Landau levels with both Rashba and Dresselhaus coupling

An electron in the continuum plane has H = ½π² + 0.6(σ_xπ_y − σ_yπ_x) + 0.8(σ_xπ_x − σ_yπ_y) + ½σ_z, with π = p + ½(−y, x) for a field B = 1, Pauli matrices σ and ħ = m = e = 1. With n the Landau index, the parity (−1)ⁿσ_z is conserved. Enclose E, the lowest Landau level of parity −1.

Bounds, including intermediate ones, are rounded outwards (lower ones down, upper ones up). Relative gaps and percentages come from the printed numbers.

The state (n, σ_z) has energy (n + ½) + ½σ_z. The Rashba term joins (n, ↑) to (n + 1, ↓), with the squared element 2·1·0.6²(n + 1) = 0.72(n + 1). The Dresselhaus term joins (n, ↓) to (n + 1, ↑), with 1.28(n + 1). The sector is a chain with energies aᵢ and bonds bᵢ from i to i + 1:
i | n, spin | aᵢ | bᵢ²
0 | 0, ↓ | 0 | 1.28
1 | 1, ↑ | 2 | 1.44
2 | 2, ↓ | 2 | 3.84
3 | 3, ↑ | 4 | 2.88
4 | 4, ↓ | 4 | 6.4
5 | 5, ↑ | 6 | 4.32
6 | 6, ↓ | 6 | 8.96
7 | 7, ↑ | 8 | 5.76
8 | 8, ↓ | 8 | 11.52
9 | 9, ↑ | 10 | 7.2

Completing the square on the lowering operator leaves 0.5 + 0.5 − 0.72 = 0.28 for ↑ and 0.5 − 0.5 − 1.28 = −1.28 for ↓, so H ≥ −1.28.

Cutting the chain gives upper bounds. For lower bounds, Cauchy–Schwarz trades each bond b of the tail for shifts −w and −b²/w of its two sites. If the tail then stays above ε, there are at most as many levels below ε as negative pivots dᵢ = aᵢ − ε − bᵢ²/dᵢ₊₁.

Keep 4 sites, with w alternating between 0.85 and 1.3 from b₃ on. Site 4 becomes 4 − 1.3 − 2.88/0.85 ≥ −0.689, and site 5 becomes 6 − 0.85 − 6.4/1.3 ≥ 0.226. Every two sites these rise by 0.31 and 0.031. At ε = −0.694:
  d₃ = 4.694 − 0.85 ≈ 3.844
  d₂ = 2.694 − 3.84/3.844 ≈ 1.69504
  d₁ = 2.694 − 1.44/1.69504 ≈ 1.844463
  d₀ = 0.694 − 1.28/1.844463 ≈ 0.000031
With no negative pivots, E ≥ −0.694. The plain cut at ε = −0.674 has
  d₃ = 4.674
  d₂ = 2.674 − 3.84/4.674 ≈ 1.85243
  d₁ = 2.674 − 1.44/1.85243 ≈ 1.89664
  d₀ = 0.674 − 1.28/1.89664 ≈ −0.00088
With one negative pivot, E ≤ −0.674.

Keep 8 sites, with w alternating between 0.78 and 1.3 from b₇ on. Site 8 becomes 8 − 1.3 − 5.76/0.78 ≥ −0.684616, and site 9 becomes 10 − 0.78 − 11.52/1.3 ≥ 0.358461. Every two sites these rise by 0.15 and 0.031. At ε = −0.692423:
  d₇ = 8.692423 − 0.78 ≈ 7.912423
  d₆ = 6.692423 − 8.96/7.912423 ≈ 5.560026514
  d₅ = 6.692423 − 4.32/5.560026514 ≈ 5.915448288
  d₄ = 4.692423 − 6.4/5.915448288 ≈ 3.610510068
  d₃ = 4.692423 − 2.88/3.610510068 ≈ 3.894751772
  d₂ = 2.692423 − 3.84/3.894751772 ≈ 1.706480834
  d₁ = 2.692423 − 1.44/1.706480834 ≈ 1.848581117
  d₀ = 0.692423 − 1.28/1.848581117 ≈ 0.000000045
With no negative pivots, E ≥ −0.692423. The plain cut at ε = −0.692406 has
  d₇ = 8.692406
  d₆ = 6.692406 − 8.96/8.6924 ≈ 5.66162
  d₅ = 6.692406 − 4.32/5.66162 ≈ 5.929374
  d₄ = 4.692406 − 6.4/5.929374 ≈ 3.613034
  d₃ = 4.692406 − 2.88/3.613034 ≈ 3.895292
  d₂ = 2.692406 − 3.84/3.895292 ≈ 1.70660057
  d₁ = 2.692406 − 1.44/1.70660057 ≈ 1.84862332
  d₀ = 0.692406 − 1.28/1.84862332 ≈ −0.0000011
With one negative pivot, E ≤ −0.692406.

In exact arithmetic, with gaps relative to the cyclotron energy 1:
sites | first w | lower | upper | relative gap | seconds
1 | 1.3 | −1.4 | 0.1 | 1.5 | 0.03
2 | 1 | −0.75 | −0.50 | 0.25 | 0.04
3 | 1.3 | −0.74 | −0.61 | 0.13 | 0.04
4 | 0.85 | −0.694 | −0.674 | 0.020 | 0.04
5 | 1.3 | −0.6940 | −0.6874 | 0.0066 | 0.04
6 | 0.83 | −0.69249 | −0.69165 | 8.4e-4 | 0.05
8 | 0.78 | −0.692423 | −0.692406 | 1.7e-5 | 0.04
10 | 0.77 | −0.69242262 | −0.69242242 | 2.0e-7 | 0.04
12 | 0.76 | −0.6924226139 | −0.6924226122 | 1.7e-9 | 0.04

The eigenstate's weights on sites 0 to 7 are about 0.61757, 0.23132, 0.11439, 0.02896, 0.00640, 0.00117, 1.6e-4 and 2.3e-5 (uncertified). They give ⟨σ_z⟩ ≈ −0.477. Second-order perturbation theory from site 0 gives 0 − 1.28/2 ≈ −0.6400, which is above the best upper bound by 5.2% of 1.

The first three levels of each parity:
parity | level | lower | upper
+1 | 1 | −0.48098 | −0.48097
+1 | 2 | 0.69955 | 0.69956
+1 | 3 | 1.48232 | 1.48233
−1 | 1 | −0.69243 | −0.69242
−1 | 2 | 0.26420 | 0.26421
−1 | 3 | 1.51086 | 1.51087
The ground level has parity −1, and the first gap lies between 0.21144 and 0.21146, against 1 without spin–orbit coupling.